Ising frustrated two-leg ladder, with J₁, J₂, J₃, J₄, J₅, J₆ and h

Each cell of an infinite frustrated two-leg ladder has spins a and b, each ±1. A prime marks a spin of the previous cell, and a double prime one of the cell before that. The energy is the sum over cells of w = J₁ab + J₂(aa′ + bb′) + J₃(ab′ + ba′) + J₄aba′b′ + J₅(aa″ + bb″) + J₆(ab″ + ba″) − h(a + b). Bound the least energy per cell, E₀, over all sequences, for (J₁, J₂, J₃, J₄, J₅, J₆, h) = (6, 1, 1, 2, 2, 1, 3), (2, −1, −2, −1, 2, 1, 1) and (−5, −6, 1, 4, 4, 1, 5).

Write a cell (a, b) as U = ++, X = +−, Y = −+ or D = −−. A sequence is a walk v → v′ on 16 states, the last two cells, and w(x) is the cost of appending x. For any function u, u(v′) − u(v) telescopes, so E₀ ≥ min [w + u(v′) − u(v)] over all steps. Any cycle's mean cost is an upper bound, and the best u reaches the minimum mean cycle.

For (6, 1, 1, 2, 2, 1, 3), no step is cheaper than appending Y to XU, so E₀ ≥ −6 − 2 − 4 + 2 = −10. Let fₖ(v) = min [w + fₖ₋₁(v′)], with f₀ = 0, be the least cost of k steps from v.

v | w(U) | w(X) | w(Y) | w(D) | f₁ | f₂ | f₃ | f₄
UU | 12 | −8 | −8 | 4 | −8 | −12 | −18 | −24
UX | 4 | −4 | −4 | 4 | −4 | −10 | −16 | −24
UY | 4 | −4 | −4 | 4 | −4 | −10 | −16 | −24
UD | 4 | −8 | −8 | 12 | −8 | −16 | −26 | −30
XU | 6 | −6 | −10 | 10 | −10 | −14 | −20 | −26
XX | −2 | −2 | −6 | 10 | −6 | −12 | −18 | −24
XY | −2 | −2 | −6 | 10 | −6 | −12 | −18 | −24
XD | −2 | −6 | −10 | 18 | −10 | −18 | −28 | −32
YU | 6 | −10 | −6 | 10 | −10 | −14 | −20 | −26
YX | −2 | −6 | −2 | 10 | −6 | −12 | −18 | −24
YY | −2 | −6 | −2 | 10 | −6 | −12 | −18 | −24
YD | −2 | −10 | −6 | 18 | −10 | −18 | −28 | −32
DU | 0 | −8 | −8 | 16 | −8 | −12 | −18 | −24
DX | −8 | −4 | −4 | 16 | −8 | −18 | −22 | −28
DY | −8 | −4 | −4 | 16 | −8 | −18 | −22 | −28
DD | −8 | −8 | −8 | 24 | −8 | −16 | −26 | −30

Cutting the walk into free pieces of k steps gives E₀ ≥ min fₖ/k = −10, −9, −28/3, −8. Karp's algorithm finds the cycle (UXDY), which gives E₀ ≤ −6, leaving gaps of 13%, 10%, 11%, 6.7%. Gaps are relative to the full range of the energy per cell, from the minimum to the maximum mean cycle, 30. Take u = min [fₖ + 6k] over k = 0 to 4. Then no excess Δ = w + u(v′) − u(v) + 6 is negative:

v | u | Δ(U) | Δ(X) | Δ(Y) | Δ(D)
UU | −2 | 18 | 0 | 0 | 4
UX | 0 | 6 | 2 | 2 | 0
UY | 0 | 6 | 2 | 2 | 0
UD | −8 | 16 | 0 | 0 | 18
XU | −4 | 14 | 4 | 0 | 12
XX | 0 | 0 | 4 | 0 | 6
XY | 0 | 0 | 4 | 0 | 6
XD | −10 | 12 | 4 | 0 | 26
YU | −4 | 14 | 0 | 4 | 12
YX | 0 | 0 | 0 | 4 | 6
YY | 0 | 0 | 0 | 4 | 6
YD | −10 | 12 | 0 | 4 | 26
DU | −2 | 6 | 0 | 0 | 16
DX | −6 | 0 | 8 | 8 | 18
DY | −6 | 0 | 8 | 8 | 18
DD | −8 | 4 | 0 | 0 | 30

Δ vanishes along DY → YU → UX → XD → DY, which repeats (UXDY), so E₀ = −J₄ − 2J₅ = −6. The only other such cycles, (UYDX) and (XXYY), share no state with it or each other, so there is no residual entropy. Now vary J₂ alone. As E₀ is concave, certificates at the crossings and limits (not shown) prove the whole table.

a ground state | E₀ | range
(X) | 2J₂ − 4 | J₂ ≤ −3/2
(UXXUYY) | (2J₂ − 18)/3 | −3/2 ≤ J₂ ≤ 0
(UXDY) | −6 | 0 ≤ J₂ ≤ 2
(UXY) | (−14 − 2J₂)/3 | 2 ≤ J₂ ≤ 7/2
(XY) | −2J₂ | J₂ ≥ 7/2

For (2, −1, −2, −1, 2, 1, 1), no step is cheaper than appending U to DU, so E₀ ≥ 2 − 2 − 4 − 1 − 4 − 2 − 2 = −13.

v | w(U) | w(X) | w(Y) | w(D) | f₁ | f₂ | f₃ | f₄
UU | −1 | −1 | −1 | 3 | −1 | −6 | −9 | −20
UX | 7 | −1 | −5 | −1 | −5 | −8 | −15 | −18
UY | 7 | −5 | −1 | −1 | −5 | −8 | −15 | −18
UD | 11 | −1 | −1 | −9 | −9 | −10 | −23 | −24
XU | −7 | 1 | −3 | 9 | −7 | −8 | −13 | −18
XX | 1 | 1 | −7 | 5 | −7 | −10 | −17 | −20
XY | 1 | −3 | −3 | 5 | −3 | −10 | −13 | −20
XD | 5 | 1 | −3 | −3 | −3 | −8 | −17 | −18
YU | −7 | −3 | 1 | 9 | −7 | −8 | −13 | −18
YX | 1 | −3 | −3 | 5 | −3 | −10 | −13 | −20
YY | 1 | −7 | 1 | 5 | −7 | −10 | −17 | −20
YD | 5 | −3 | 1 | −3 | −3 | −8 | −17 | −18
DU | −13 | −1 | −1 | 15 | −13 | −14 | −19 | −22
DX | −5 | −1 | −5 | 11 | −5 | −12 | −15 | −18
DY | −5 | −5 | −1 | 11 | −5 | −12 | −15 | −18
DD | −1 | −1 | −1 | 3 | −1 | −14 | −15 | −20

So E₀ ≥ min fₖ/k = −13, −7, −23/3, −6. Karp's algorithm finds the cycle (UUDD), which gives E₀ ≤ −5, leaving gaps of 44%, 11%, 15%, 5.6%. Gaps are relative to the full range, 18. Take u = min [fₖ + 5k] over k = 0 to 4. Then no excess Δ = w + u(v′) − u(v) + 5 is negative:

v | u | Δ(U) | Δ(X) | Δ(Y) | Δ(D)
UU | 0 | 4 | 4 | 4 | 0
UX | 0 | 10 | 2 | 0 | 2
UY | 0 | 10 | 0 | 2 | 2
UD | −8 | 16 | 10 | 10 | 0
XU | −2 | 0 | 8 | 4 | 8
XX | −2 | 6 | 6 | 0 | 10
XY | 0 | 4 | 2 | 0 | 8
XD | −2 | 4 | 6 | 2 | 0
YU | −2 | 0 | 4 | 8 | 8
YX | 0 | 4 | 0 | 2 | 8
YY | −2 | 6 | 0 | 6 | 10
YD | −2 | 4 | 2 | 6 | 0
DU | −8 | 0 | 12 | 12 | 20
DX | −2 | 0 | 4 | 2 | 16
DY | −2 | 0 | 2 | 4 | 16
DD | −4 | 0 | 6 | 6 | 8

Δ vanishes along DD → DU → UU → UD → DD, which repeats (UUDD), so E₀ = J₁ + J₄ − 2J₅ − 2J₆ = −5. The only other such cycle, (XXYY), shares no state with it, so there is no residual entropy. Now vary h ≥ 0 alone.

a ground state | E₀ | range
(UUDD) | −5 | 0 ≤ h ≤ 3
(U) | 1 − 2h | h ≥ 3

For (−5, −6, 1, 4, 4, 1, 5), no step is cheaper than appending U to DU, so E₀ ≥ −5 − 12 + 2 + 4 − 8 − 2 − 10 = −31.

v | w(U) | w(X) | w(Y) | w(D) | f₁ | f₂ | f₃ | f₄
UU | −11 | 1 | 1 | 9 | −11 | −22 | −33 | −44
UX | −9 | −5 | 23 | −9 | −9 | −30 | −45 | −64
UY | −9 | 23 | −5 | −9 | −9 | −30 | −45 | −64
UD | 9 | 1 | 1 | −11 | −11 | −28 | −53 | −64
XU | −21 | 7 | −5 | 19 | −21 | −32 | −43 | −54
XX | −19 | 1 | 17 | 1 | −19 | −40 | −51 | −62
XY | −19 | 29 | −11 | 1 | −19 | −40 | −51 | −62
XD | −1 | 7 | −5 | −1 | −5 | −34 | −55 | −66
YU | −21 | −5 | 7 | 19 | −21 | −32 | −43 | −54
YX | −19 | −11 | 29 | 1 | −19 | −40 | −51 | −62
YY | −19 | 17 | 1 | 1 | −19 | −40 | −51 | −62
YD | −1 | −5 | 7 | −1 | −5 | −34 | −55 | −66
DU | −31 | 1 | 1 | 29 | −31 | −42 | −53 | −64
DX | −29 | −5 | 23 | 11 | −29 | −50 | −61 | −72
DY | −29 | 23 | −5 | 11 | −29 | −50 | −61 | −72
DD | −11 | 1 | 1 | 9 | −11 | −42 | −53 | −64

So E₀ ≥ min fₖ/k = −31, −25, −61/3, −18. Karp's algorithm finds the cycle (UUXDY), which gives E₀ ≤ −63/5, leaving gaps of 44%, 30%, 19%, 13%. Gaps are relative to the full range, 208/5. Take u = min [fₖ + (63/5)k] over k = 0 to 4. Then no excess Δ = w + u(v′) − u(v) + 63/5 is negative:

v | u | Δ(U) | Δ(X) | Δ(Y) | Δ(D)
UU | 0 | 8/5 | 0 | 0 | 32/5
UX | −68/5 | 44/5 | 32/5 | 172/5 | 0
UY | −68/5 | 44/5 | 172/5 | 32/5 | 0
UD | −76/5 | 92/5 | 4 | 4 | 0
XU | −42/5 | 0 | 72/5 | 12/5 | 124/5
XX | −74/5 | 0 | 68/5 | 148/5 | 56/5
XY | −74/5 | 0 | 208/5 | 8/5 | 56/5
XD | −86/5 | 52/5 | 12 | 0 | 12
YU | −42/5 | 0 | 12/5 | 72/5 | 124/5
YX | −74/5 | 0 | 8/5 | 208/5 | 56/5
YY | −74/5 | 0 | 148/5 | 68/5 | 56/5
YD | −86/5 | 52/5 | 0 | 12 | 12
DU | −92/5 | 0 | 92/5 | 92/5 | 224/5
DX | −124/5 | 0 | 88/5 | 228/5 | 156/5
DY | −124/5 | 0 | 228/5 | 88/5 | 156/5
DD | −84/5 | 0 | 28/5 | 28/5 | 108/5

Δ vanishes along DY → YU → UU → UX → XD → DY, which repeats (UUXDY), so E₀ = (J₁ + 2J₂ + 2J₃ − 3J₄ − 6J₅ − 2J₆ − 2h)/5 = −63/5. Other cycles, such as (UUYDX), have no excess either. In all, 10 steps on 9 states lie on such cycles. The largest eigenvalue of their adjacency matrix is the root 1.1487 of x⁵ − 2, whose logarithm, 0.139, is the residual entropy per cell. Now vary J₂ alone.

a ground state | E₀ | range
(U) | 1 + 2J₂ | J₂ ≤ −7
(UUXDY) | (2J₂ − 51)/5 | −7 ≤ J₂ ≤ −9/2
(UXDY) | −12 | −9/2 ≤ J₂ ≤ 7/2
(UUDXUYD) | (−77 − 2J₂)/7 | 7/2 ≤ J₂ ≤ 7
(UUD) | (−25 − 2J₂)/3 | 7 ≤ J₂ ≤ 23/2
(UD) | 7 − 2J₂ | J₂ ≥ 23/2